Casimir inequalities for a spin-½ Heisenberg strip with three sites, one square and five hexagons per cell

Each cell n ∈ ℤ has spins aₙ, bₙ and cₙ of length ½ (ħ = 1), and

H = Σₙ [4 (aₙ·bₙ + bₙ·cₙ₊₁ + cₙ·aₙ₊₂) + 3 (aₙ·aₙ₊₁ + bₙ·bₙ₊₁)].

Bound the ground-state energy per cell, e, in exact rationals by adding angular momenta.

Bounds and percentage ranges are rounded outwards (lower ends down, upper ends up), but a fraction's decimal after ≈ is rounded to the nearest. The gap and percentages come from the printed bounds.

Averaged over n, let x = ⟨aₙ·bₙ⟩, y = ⟨aₙ·aₙ₊₁ + bₙ·bₙ₊₁⟩/2 and z = ⟨bₙ·cₙ₊₁ + cₙ·aₙ₊₂⟩/2, so that e = 4x + 6y + 8z. A block here is two groups of spins, with one coupling inside each and one between them. The pairs in a group of total length A add up to [A(A + 1) − Σs(s + 1)]/2, and groups of lengths A ≥ B have a scalar product in [−B(A + 1), AB]. A block's lowest level, averaged over its images under the lattice's symmetries, is a linear inequality on the means, and a linear program combines these.

Single bonds give x ≥ −3/4, y ≥ −3/4 and z ≥ −3/4, so e ≥ −3 − 9/2 − 6 = −27/2 = −13.5.

Blocks of three spins:
- a₁·(b₁ + a₂) ≥ −½×(1 + 1), so x + y ≥ −1 (the last optimum had −3/2).
- a₂·(a₁ + a₃) ≥ −½×(1 + 1), so y ≥ −1/2 (was −3/4).
- c₂·(b₁ + a₄) ≥ −½×(1 + 1), so z ≥ −1/2 (was −3/4).
Then e = 4(x + y) + 2y + 8z ≥ −4 − 1 − 4 = −9. An optimal point is x = −1/2, y = −1/2, z = −1/2.

Blocks of four spins:
- b₁·(a₁ + b₂ + c₂) ≥ −½×(3/2 + 1), so x + y + z ≥ −5/4 (was −3/2).
- b₂·(b₁ + b₃ + c₃) ≥ −½×(3/2 + 1), so 2y + z ≥ −5/4 (was −3/2).
Then e = 4(x + y + z) + (2y + z) + 3z ≥ −5 − 5/4 − 3/2 = −31/4 = −7.75. An optimal point is x = −3/8, y = −3/8, z = −1/2.

Blocks of five spins:
- b₂·(b₁ + a₂ + b₃ + c₃) ≥ −½×(2 + 1), so x + 2y + z ≥ −3/2 (was −13/8).
Then e = 2(x + y + z) + 2(x + 2y + z) + 4z ≥ −5/2 − 3 − 2 = −15/2 = −7.5. An optimal point is x = −1/2, y = −1/4, z = −1/2. Such blocks of six gain nothing in x, y and z alone.

All two-group blocks of up to six among nine consecutive spins (ordered a₁, b₁, c₁, a₂, …), with 16 unknowns, stay at −15/2.

From above, take products of blocks in which two groups at full length are coupled to their least total spin. The projection theorem gives the moments, and a bond between blocks has their product. Periods of 1, 2 and 3 cells were searched.
- Single spins, repeated every two cells: point a₁, b₂, c₂ up and b₁, c₁, a₂ down. Then x = −1/4, y = −1/4 and z = −1/4, so e ≤ −9/2 = −4.5.
- Pairs: nothing lower was found.
- Up to five spins, repeated every two cells: couple b₁ + a₄ (spin 1) with c₂ to total spin ½, pointing down, so that, for example, ⟨b₁·c₂⟩ = −1/2, ⟨bᶻ₁⟩ = −1/3 and ⟨cᶻ₂⟩ = 1/6; likewise b₂ + a₅ with c₃, pointing up. Then x = −1/9, y = −1/9 and z = −1/2, so e ≤ −46/9 ≈ −5.1111.

Numerically, locally translation-invariant density matrices on 11 spins certify e ≥ −6.781 (1 s for the best cluster tried), and a matrix-product state of bond dimension 32 certifies e ≤ −6.386 (2 s). The gap between the rational bounds −15/2 and −46/9 is 2.39, about 37% of |e| ≈ 6.386. By the numerical bounds, the rational lower bound's own error is 30 to 47% of that gap.

The matrix-product state has x = −0.3343, y = −0.2768 and z = −0.4236 (uncertified). Its excess over −15/2, which includes its own error, is the sum of each inequality's slack times its multiplier:

inequality | slack | multiplier | product
x + y + z ≥ −5/4 | 0.2153 | 2 | 0.4306
x + 2y + z ≥ −3/2 | 0.1885 | 2 | 0.3770
z ≥ −1/2 | 0.0764 | 4 | 0.3056

These products, from the rounded means, add up to 1.1132.

With coupling J on the x and z bonds, e = Jx + 6y + 2Jz. Other blocks then matter too:
- b₁·(a₁ + c₂) ≥ −½×(1 + 1), so x + z ≥ −1.

J | optimal x, y, z | e ≥
0 to 3/2 | −1/4, −1/2, −1/4 | −3 − (3/4)J
3/2 to 3 | −1/4, −3/8, −1/2 | −9/4 − (5/4)J
3 to 12 | −1/2, −1/4, −1/2 | −3/2 − (3/2)J